Choosing moments to bound the energy of cytosine in the Hubbard model

The molecule is C₄H₅N₃O, with the SMILES NC1=NC(=O)NC=C1. Its eight heavy atoms, numbered in that order, have one π orbital each, and the eight bonds are 1–2–3–4–5, 6–7–8, 2–8 and 4–6. The Hamiltonian is H = −t Σ hᵢⱼ + Σ εᵢnᵢ + U Σ nᵢ↑nᵢ↓, where hᵢⱼ = Σσ (c†ᵢσ cⱼσ + h.c.) hops along a bond. Here t = 1 and U = 3, so energies are in units of t. The site energy εᵢ is −3 on nitrogens 1 and 6, −0.5 on nitrogen 3, −1 on oxygen 5, and 0 elsewhere.

E₀ is the lowest energy of this finite lattice model with 10 π electrons. Which of 11 families of constraints raise a lower bound on it most cheaply?

Bounds are rounded outwards (lower ones down, upper ones up), and in the table of candidates, shares between 1.5% and 2% are rounded down. Unless stated otherwise, gaps and percentages come from the printed numbers.

The Hückel levels are −3.657, −3.359, −1.795, −1.376, −0.799, 0.572, 1.087 and 1.826, so 10 free electrons close a shell below a gap of 1.371, at a total of −21.97. With the interaction, the best determinant found, which breaks spin symmetry with |n↑ − n↓| up to 0.62, gives E₀ ≤ −11.625, and a Lanczos vector of spin 0 over 3136 determinants gives E₀ ≤ −12.388. Their difference, 0.763, serves as the correlation energy.

A ground state makes the matrix ⟨A†B⟩ positive semidefinite for A, B in any list of operators, and has ⟨A†(Σnᵢ − 10)⟩ = 0, so the least ⟨H⟩ under these conditions is a lower bound. The first list has 1, cᵢσ, nᵢ, nᵢ↑nᵢ↓, cᵢ↑cᵢ↓, the spins Sᵢ and their adjoints. Averaging over spin rotations leaves 212 unknown moments, and the bound is −15.515. No state has the optimal moments found. They make atom 4 empty, single and double with probabilities p₀ = 0.000, p₁ = 1.000 and p₂ = 0.000, for which Cauchy–Schwarz limits √(⟨h₃₄⟩² + ⟨h₄₅⟩² + ⟨h₄₆⟩²) to √(8p₁)(√p₀ + √p₂) = 0.00, yet they have √(0.996² + 1.544² + 0.678²) = 1.96.

At atom 2 the equations of motion are
  [c₂↑, H] = −c₁↑ − c₃↑ − c₈↑ + 3n₂↓c₂↑,
  [n₂↓c₂↑, H] = 3n₂↓c₂↑ − (n₂↓c₁↑ − S⁻₂c₁↓ + c†₁↓c₂↑c₂↓) − (n₂↓c₃↑ − S⁻₂c₃↓ + c†₃↓c₂↑c₂↓) − (n₂↓c₈↑ − S⁻₂c₈↓ + c†₈↓c₂↑c₂↓).
They suggest some of these 11 candidates, each taken together with adjoints, spin-rotated images and i ↔ j:
- Hubbard operators: nᵢ↓cᵢ↑ on the 8 atoms
- hops: Σσ c†ᵢσ cⱼσ on the 8 bonds
- spin-flip hops: c†ᵢ↑cⱼ↓ on the 8 bonds
- spin-dressed electrons: Sᶻᵢcⱼ↑ + S⁻ᵢcⱼ↓ on the 8 bonds
- pair-dressed holes: c†ⱼ↓cᵢ↑cᵢ↓ on the 8 bonds
- exchange operators: Sᵢ·Sⱼ on the 8 bonds
- distant spin dressings: Sᶻᵢcₖ↑ + S⁻ᵢcₖ↓ on the 10 pairs i, k two bonds apart
- distant pairs: cᵢσ cₖσ′ on the 10 pairs i, k two bonds apart
- two-site density matrices: ρ ⪰ 0 on the 8 bonds
- three-site density matrices: ρ ⪰ 0 on the 10 connected triples
- stationarity conditions: ⟨[H, A†B]⟩ = 0, true of any eigenstate, for A and B of the form cᵢ↑ or nᵢ↓cᵢ↑

Each round tries every candidate left. The table gives the share of the remaining gap that it closes, and in brackets the moments that it adds. Of those that close at least 2% and a third of the round's largest share, the best per added moment is kept. A row ends when its family is kept. We stop after six rounds. Figures for sets whose bounds aren't printed use unrounded values.

candidate | round 1 | round 2 | round 3 | round 4 | round 5 | round 6
Hubbard operators | 87% (84) | 79% (60)
hops | 42% (168) | 29% (152) | 3% (152) | 0.1% (152) | 1.5% (132) | 1% (92)
spin-flip hops | 5% (120) | 20% (104) | 1% (104) | 9% (84) | 1% (64) | 2% (44)
spin-dressed electrons | 0% (222) | 43% (198) | 67% (294)
pair-dressed holes | 53% (204) | 26% (188) | 15% (284) | 20% (438) | 20% (606) | 28% (496)
exchange operators | 0% (124) | 0% (124) | 0% (124) | 0% (124) | 0% (104) | 0% (74)
distant spin dressings | 0% (313) | 11% (313) | 26% (379) | 44% (599)
distant pairs | 1.7% (170) | 6% (170) | 0% (150) | 7% (150) | 0% (133) | 0% (123)
two-site density matrices | 42% (24)
three-site density matrices | 79% (734) | 63% (710) | 38% (680) | 32% (570) | 21% (530)
stationarity conditions | 0% (112) | 1.7% (104) | 12% (78) | 4% (78) | 3% (78) | 7% (56)

round | added | moments | largest block | seconds for the kept set | E₀ ≥ | gap/correlation energy
1 | two-site density matrices | 236 | 16 | 0.2 | −14.213 | 239%
2 | Hubbard operators | 296 | 16 | 0.2 | −12.775 | 51%
3 | spin-dressed electrons | 590 | 32 | 0.4 | −12.516 | 17%
4 | distant spin dressings | 1189 | 52 | 1.8 | −12.460 | 9.4%
5 | three-site density matrices | 1719 | 52 | 4.5 | −12.445 | 7.5%
6 | pair-dressed holes | 2215 | 68 | 7.2 | −12.429 | 5.4%

The spin-dressed electrons work together with the two-site density matrices: they raise the bound by under 0.001 in round 1, but by 0.790 in round 2. Once the Hubbard operators are in, the gain from three-site density matrices falls from 1.154 to 0.145. Leaving one family out of the final set multiplies its gap by 1.00 (two-site density matrices), 4.1 (Hubbard operators), 2.6 (spin-dressed electrons), 1.70 (distant spin dressings), 1.41 (three-site density matrices) and 1.39 (pair-dressed holes).

Here are some uncertified moments of the optima found, beside the trial state's. Some spin correlations are left out.

moment | round 1 | round 2 | round 6 | trial state
⟨n₁⟩ | 1.913 | 1.885 | 1.880 | 1.879
⟨n₂⟩ | 1.007 | 0.970 | 0.948 | 0.942
⟨n₃⟩ | 1.050 | 1.108 | 1.135 | 1.139
⟨n₄⟩ | 0.960 | 0.980 | 0.943 | 0.938
⟨n₅⟩ | 1.342 | 1.243 | 1.319 | 1.323
⟨n₁↑n₁↓⟩ | 0.913 | 0.885 | 0.881 | 0.880
⟨n₂↑n₂↓⟩ | 0.065 | 0.114 | 0.135 | 0.137
⟨n₃↑n₃↓⟩ | 0.091 | 0.172 | 0.220 | 0.227
⟨n₄↑n₄↓⟩ | 0.065 | 0.153 | 0.139 | 0.139
⟨n₅↑n₅↓⟩ | 0.363 | 0.269 | 0.351 | 0.356
⟨h₁₂⟩ | 0.578 | 0.676 | 0.683 | 0.690
⟨h₂₃⟩ | 1.205 | 1.155 | 1.310 | 1.336
⟨h₂₈⟩ | 1.312 | 0.979 | 0.865 | 0.837
⟨h₃₄⟩ | 1.307 | 0.983 | 0.852 | 0.831
⟨h₄₅⟩ | 1.218 | 1.347 | 1.411 | 1.435
⟨S₁·S₂⟩ | – | – | −0.046 | −0.048
⟨S₂·S₃⟩ | – | – | −0.332 | −0.336
⟨S₂·S₈⟩ | – | – | −0.149 | −0.132
⟨S₃·S₄⟩ | – | – | −0.129 | −0.119

The mean occupations per one-electron orbital, each rounded on its own, are:

level | round 1 | round 2 | round 6 | trial state
−3.657 | 1.976 | 1.988 | 1.972 | 1.974
−3.359 | 1.988 | 1.988 | 1.976 | 1.976
−1.795 | 1.968 | 1.926 | 1.905 | 1.904
−1.376 | 1.871 | 1.855 | 1.879 | 1.881
−0.799 | 1.871 | 1.559 | 1.747 | 1.765
0.572 | 0.276 | 0.413 | 0.257 | 0.242
1.087 | 0.039 | 0.191 | 0.169 | 0.160
1.826 | 0.009 | 0.080 | 0.094 | 0.098

With the multipliers checked in interval arithmetic, the families kept give −12.429 ≤ E₀ ≤ −12.388.